6 particles with the Coulomb repulsion 1/r in a periodic 2D cell

6 identical classical particles lie in a periodic cell of area 6, which is a 1 : 2 rectangle. They and their images interact by v(r) = 1/r, in a uniform neutralizing background. Enclose e₀, the least value of the energy per particle e.

Bounds, including those on the frustration, are rounded outwards (lower ones down, upper ones up). Gaps come from the printed bounds.

The edges are 1.732, 3.464, and the wave exp(2πik·x) with indices (n₁ n₂) has k² = q/12, where q = 4n₁² + n₂². Take Ewald's split v = s + w with s = erfc(√π r)/r, and let a hat denote the Fourier transform. Then e = b + ½ Σ s(r) + ½ Σ m ŵ(k). The first sum is over a particle's partners and images, averaged over particles, and the second over k ≠ 0, with m = |Σ exp(2πik·x)|²/36. The constant is b = [−ŝ(0) − w(0)]/2 = −2. Both sums are nonnegative, and a particle's own images give 8.17×10⁻⁶, so e₀ ≥ −2.0000.

A Bravais lattice fits if its reciprocal basis has integer indices with determinant ±6. The best found are:
basis | q | first three r (partners) | ½ Σ s | ½ Σ m ŵ | e, at most
(1 3) (1 −3) | 13, 13 | 1.041 (4), 1.155 (2), 1.732 (2) | 0.0207493332 | 0.0207493332 | −1.958501333
(0 3) (2 1) | 9, 17 | 0.866 (2), 1.19 (2), 1.291 (2) | 0.03795 | 0.03795 | −1.9241
(0 3) (2 0) | 9, 16 | 0.866 (2), 1.155 (2), 1.443 (4) | 0.0383 | 0.0383 | −1.9234
(1 2) (1 −4) | 8, 20 | 0.816 (2), 1.291 (4), 1.633 (2) | 0.0518 | 0.0518 | −1.8964
None of 304 numerical descents beats the first.

Following Delsarte and Yudin, move a function g(x) = Σ g_k cos(2πk·x)/6 from the first sum to the second. Both stay nonnegative if g lies below s summed over images and g_k ≥ −ŵ(k), and the bound rises by [g₀ − g(0)]/2. Linear programs find g, and Taylor bounds on boxes prove the inequality. Gaps are relative to the 0.0415 between b and the upper bound. Unused waves have g_k = 0, so their ½ Σ m ŵ is dropped, which is listed for the best trial on the same scale. The relaxed (dual) optimum can give an unused wave an impossible m ≤ −0.002, and the first with k² < 5.5 is named.
q up to | waves | lower bound | gap | dropped | violated | seconds
4 | 6 | −1.9862 | 67% | 50% | m(1 1) = −0.29 | 0.1
8 | 14 | −1.9794 | 50% | 50% | – | 0.1
13 | 20 | −1.96183 | 8.0% | 7.9% | – | 0.09
25 | 42 | −1.95851098 | 0.023% | under 0.1% | – | 0.2 (second of two passes)
40 | 66 | −1.95850279 | 0.0035% | under 0.1% | – | 0.06
53 | 88 | −1.958501378 | 0.00011% | under 0.1% | – | 0.07 (second of two passes)
So −1.958501378 ≤ e₀ ≤ −1.958501333. The smallest gaps also reflect the solver's tolerance, which tightens from row to row.

Some waves of the best certificate, with m averaged over those related by symmetry (uncertified; 0 means zero within the solvers' tolerance):
indices | number | q | k | ŵ | ŵ + g_k | m, relaxed | m, trial
(0 1) | 2 | 1 | 0.289 | 1.63 | 1.54 | 0 | 0
(0 2) | 2 | 4 | 0.577 | 0.256 | 0.190 | 0 | 0
(1 0) | 2 | 4 | 0.577 | 0.256 | 0.163 | 0 | 0
(1 1) | 4 | 5 | 0.645 | 0.164 | 0.0797 | 0 | 0
(1 2) | 4 | 8 | 0.816 | 0.0498 | 5.7×10⁻⁵ | 0 | 0
(0 3) | 2 | 9 | 0.866 | 0.0346 | 0.00068 | 0 | 0
(1 3) | 4 | 13 | 1.041 | 0.00872 | 0 | 1 | 1
(0 4) | 2 | 16 | 1.155 | 0.00329 | 5.5×10⁻⁵ | 0 | 0
(2 0) | 2 | 16 | 1.155 | 0.00329 | 0 | 1 | 1
(2 1) | 4 | 17 | 1.190 | 0.00239 | 7.1×10⁻⁵ | 0 | 0
(1 4) | 4 | 20 | 1.291 | 0.000939 | 8.8×10⁻⁵ | 0 | 0
(2 2) | 4 | 20 | 1.291 | 0.000939 | 0.0034 | 0 | 0

The infinite triangular crystal has e = −1.960515789. This cell provably frustrates it, by between 0.00201 and 0.00202 per particle.